Two protons and two neutrons in the 0d5/2 shell with pairing and a quadrupole force: bounds on the lowest T = 0 level

Two protons and two neutrons occupy one j = 5/2 orbit, a finite basis of 12 states, as in the simplest model of ²⁰Ne on a ¹⁶O core. In MeV,
H = −1.5 n₀ − 0.66 n₁ − 0.1 n₂ + 0.41 n₃ + 0.5 n₄ − 0.36 n₅,
where n_J counts the pairs of angular momentum J = 0, …, 5 (isospin 1 for even J, 0 for odd). The pair energies are those of a quadrupole–quadrupole attraction, rounded, with a further 0.5 MeV of attraction for J = 0. Bound E, the lowest of the 13 levels with isospin T = 0 and any total spin I.

Bounds are rounded outwards (lower ones down, upper ones up), and the certificate's collected terms down. Gaps and percentages come from the printed numbers.

⟨H⟩ depends only on the mean n_J ≥ 0, so minimizing it under any conditions that every state obeys bounds E from below. There are 4·3/2 = 6 pairs, so E ≥ 6·(−1.5) = −9. Written as a sum over pairs, T² fixes Y = n₀ + n₂ + n₄ at T(T + 1)/2 + 3·4·2/8 = 3. These sum rules give −6.48, at n₀ = 3 and n₁ = 3.

The square of the rank-k multipole operator (k = 1, …, 5) can't be negative. Recoupled into pairs, it is G_k = 4 + 2 Σ R_k(J) n_J ≥ 0, with R_k(J) = −6(−1)^J{5/2 5/2 J; 5/2 5/2 k} (a 6j symbol). The isovector one (k ≥ 1) is G′_k = 12 + 2 (Σ_(J even) − 3 Σ_(J odd)) R_k(J) n_J ≥ 0. The SO(5) quasi-spin Casimir gives n₀ = [(4 − v)(14 − v)/4 + t(t + 1)]/6 at seniority v and reduced isospin t. State counting allows (v, t) = (0, 0), (2, 1) and (4, 0), with n₀ = 7/3, 4/3 and 0, so n₀ ≤ 7/3.

Of these 11 inequalities the minimum violates four. Each step imposes the violated one that raises the bound most.
1. G₃ = 4 − (210 n₀ + 66 n₁ − 87 n₂ − 79 n₃ + 95 n₄ − 25 n₅)/105 is −3.89 there. Imposing G₃ ≥ 0 gives E ≥ −4.95, at n₀ = 28/11, n₂ = 5/11 and n₅ = 3. In its place, n₀ ≤ 7/3 would give −5.55, G₁ (which was −7.3) would give −5.80 and G′₅ (which was −6.9) would give −6.00.
2. G₅ = 4 − (462 n₀ − 330 n₁ + 165 n₂ − 55 n₃ + 11 n₄ − n₅)/231 is −1.40 there. Imposing G₅ ≥ 0 gives E ≥ −4.85, at n₀ = 127/55, n₁ = 27/35, n₂ = 38/55 and n₅ = 78/35. In its place, n₀ ≤ 7/3 would give −4.86 and G′₁ (which was −6.5) would give −4.86.
Now all 11 hold. For a certificate, subtract the conditions with rounded multipliers, collect terms, and give all 6 pairs the lowest coefficient:
H ≥ H − 0.463 G₃ − 0.0709 G₅ − 0.0377 (Y − 3)
≥ −2.023 − 0.470 n₀ − 0.471 n₁ − 0.471 n₂ + 0.044 n₃ + 0.884 n₄ − 0.471 n₅
≥ −2.023 − 6·0.471 ≥ −4.85.
Leaving out one group at a time, the linear program falls to −5.13 without the odd-rank G_k, and can spare seniority, the G′_k or the even-rank G_k.

Trial states in this sector bound E from above. The one of seniority 0, with n_J ≈ 2.33, 0.43, 0.24, 1.00, 0.43, 1.57, gives E ≤ −3.74. The best T = 0 vector in 29 determinants (7 ms), with n_J ≈ 2.09, 0.78, 0.82, 0.26, 0.08, 1.96, gives E ≤ −4.297. The best vector's excess of 0.553 MeV over −4.85 comes from the certificate's terms (multiplier times value in the unrounded state), led by 0.463·0.587 for G₃ (49%), 0.515·0.258 for n₃ (24%), 1.355·0.0832 for n₄ (20%) and 0.0709·0.411 for G₅ (5%). The other 2% is rounding and smaller terms.

For O of the form a†a†a† (T1) or a†a†a (T2), the three-body terms of O†O + OO† ≥ 0 cancel, which leaves 25 matrix conditions on the n_J, of size ≤ 6. Step 2 violates nine, above all T2 at rank 1/2 and isospin 1/2. That one implies −83 n₀ − 93 n₁ + 182 n₂ + 234 n₃ − 54 n₄ + 29 n₅ ≥ 0, where step 2 has −73, and this cut alone gives −4.57. With all 25, a minimum (uncertified) has n_J ≈ 2.15, 0.77, 0.77, 0.27, 0.08, 1.97.
conditions | E ≥ | gap | time
sum rules | −6.48 | 50% | <1 ms
linear program | −4.85 | 13% | <1 ms
+ T1 | −4.85 | 13% | 10 ms
+ T2 | −4.360 | 1.4% | 40 ms
Gaps to the upper bound are shares of the 4.358 MeV of binding below 0.061, the mean energy of all T = 0 states. So −4.360 ≤ E ≤ −4.297 MeV, with the lower bound from the T2 row, whose own certificate isn't printed.

Adding ⟨H⟩ ≤ −4.29 and extremizing each n_J encloses its mean in the true lowest state.
J | linear program | + T1, T2
0 | 1.87 to 2.34 | 2.01 to 2.22
1 | 0.49 to 1.11 | 0.69 to 0.86
2 | 0.44 to 1.13 | 0.63 to 0.98
3 | 0.00 to 0.55 | 0.17 to 0.41
4 | 0.00 to 0.40 | 0.00 to 0.15
5 | 1.84 to 2.42 | 1.89 to 2.01
An average state of this isospin has n₀ = 0.2, so the lowest one has at least 10.0 times as many J = 0 pairs.